Lower bounds from smaller clusters, for a biexciton with hole masses 1.5 and 1 and electron masses 1.5 and 1 in a plane

Four point charges move in a continuous plane, with H = Σ pᵢ²/2mᵢ + Σᵢ<ⱼ qᵢqⱼ/rᵢⱼ and ħ = 1. Particles 1 to 4 have charges +1, −1, +1, −1 and masses 1.5, 1.5, 1, 1. E is the bottom of the spectrum, at zero total momentum. Labels such as 12 name groups of particles. Bound E by splitting H.

Bounds are rounded outwards (lower ones down, upper ones up), with each ν in the sums over pairs rounded down. Gaps, and percentages of them, come from the printed numbers.

If H is split into pieces, E is at least the sum of their ground energies. An attraction −g/r with kinetic energy νk²/2, where the momentum k is conjugate to the separation, has the ground energy −2g²/ν. An isolated pair has ν = 1/mᵢ + 1/mⱼ:
attracting pairs | g | ν | energy alone
12 | 1 | 4/3 | −1.5
14, 23 | 1 | 5/3 | −1.2
34 | 1 | 2 | −1

Drop the repulsions (13, 24) and divide each particle's kinetic energy equally among its attractions. Rounded down, the pairs get ν₁₂ = 2/3; ν₁₄ = ν₂₃ = 5/6; ν₃₄ = 1, so E ≥ −2[1/(2/3) + 2 × 1/(5/6) + 1/1] = −9.8000. Better, particle 1 gives 0.62 to 12 and 0.38 to 14; 2 gives 0.62 to 12 and 0.38 to 23; 3 gives 0.58 to 23 and 0.42 to 34; 4 gives 0.58 to 14 and 0.42 to 34. Then ν₁₂ = 0.8266; ν₁₄ = ν₂₃ = 5/6; ν₃₄ = 0.84, and E ≥ −2[1/0.8266 + 2 × 1/(5/6) + 1/0.84] ≥ −9.6006.

At zero total momentum p₁ can be eliminated, and any combination Σcₙpₙ with cⱼ − cᵢ = 1 (and c₁ = 0) is conjugate to the separation of i and j. A semidefinite program picks
k₁₂ = p₂ + 0.6p₃ + 0.4p₄, ν₁₂ = 1.071
k₁₄ = 0.313p₂ + 0.486p₃ + p₄, ν₁₄ = 1.21
k₂₃ = −0.313p₂ + 0.687p₃ + 0.173p₄, ν₂₃ = 1.21
k₃₄ = −0.133p₂ − 0.566p₃ + 0.434p₄, ν₃₄ = 1.317
To three decimals, Σνk² is 1.331p₂² + 1.664p₃² + 1.666p₄² + 1.331p₂·p₃ + 1.331p₂·p₄ + 1.331p₃·p₄, and twice the kinetic energy is 1.333p₂² + 1.667p₃² + 1.667p₄² + 1.333p₂·p₃ + 1.333p₂·p₄ + 1.333p₃·p₄. Unrounded, the latter minus the former is positive semidefinite. So E ≥ −2[1/1.071 + 2 × 1/1.21 + 1/1.317] ≥ −6.6919.

A triple can also keep part of a repulsion. Each takes a positive part of the kinetic form, which fixes its three ν (rounded here, with their shares of the isolated values; the rest of each is spent in triples that lack that pair). Its energy is at least inf (hφ)/φ for its Hamiltonian h and any φ > 0 (Barta). Here log φ is a polynomial of 255 terms in compactified distances, and Bernstein expansions verify the infimum. With optimized shares:
124 (and likewise 123): potential −0.5/r₁₂ − 0.66/r₁₄ + 0.63/r₂₄, with ν₁₂ = 0.6474 (49%), ν₁₄ = 0.9864 (59%), ν₂₄ = 0.2383 (14%). Its pair 14 alone would have −0.8832, and the triple is above −0.94977.
234 (and likewise 134): potential −0.34/r₂₃ − 0.5/r₃₄ + 0.37/r₂₄, with ν₂₃ = 0.5769 (35%), ν₃₄ = 0.9120 (46%), ν₂₄ = 0.1493 (9.0%). Its pair 34 alone would have −0.5482, and the triple is above −0.63802, by a smaller φ of 107 terms.
So E ≥ −2 × 0.94977 − 2 × 0.63802 ≥ −3.1756.

From above, 200 correlated Gaussians give E ≤ −2.6898, in ball arithmetic. Relative to that energy:
pieces | E ≥ | gap | seconds
pairs, equal shares | −9.8000 | 264% | –
pairs, tuned shares | −9.6006 | 257% | –
pairs, mixed momenta | −6.6919 | 149% | 0.03
triples | −3.1756 | 18% | 170
Thus −3.1756 ≤ E ≤ −2.6898, from the row for triples. Triples close 88% of the gap that pairs leave.

The rest is uncertified. The triples' own trial energies add up to −3.1052, so up to about 14% of their gap comes from bounding them, and the rest from the splitting. With the repulsions dropped, the best triples would give about −6.44. In the Gaussian state the repulsion is 2.08 (13, 24), or 52% of the pairs' gap of 4.0021. Each triple's mean in that state exceeds its bound. The last column is the loss, relative to |E|, of the best splitting without that triple and its copies.
triple | mean | excess, over all copies | loss without it
124 (×2) | −0.82328 | 0.25298 | 42%
234 (×2) | −0.52166 | 0.23272 | 29%

The relaxations' optimal ⟨1/r⟩, beside the Gaussian state's:
pairs | coupling | pairs' optimum | triples' optimum | Gaussians
12 | −1 | 3.73 | 2.3 | 2.35
13, 24 | +1 | dropped | 0.90 | 1.04
14, 23 | −1 | 3.31 | 1.9 | 1.72
34 | −1 | 3.04 | 1.8 | 1.67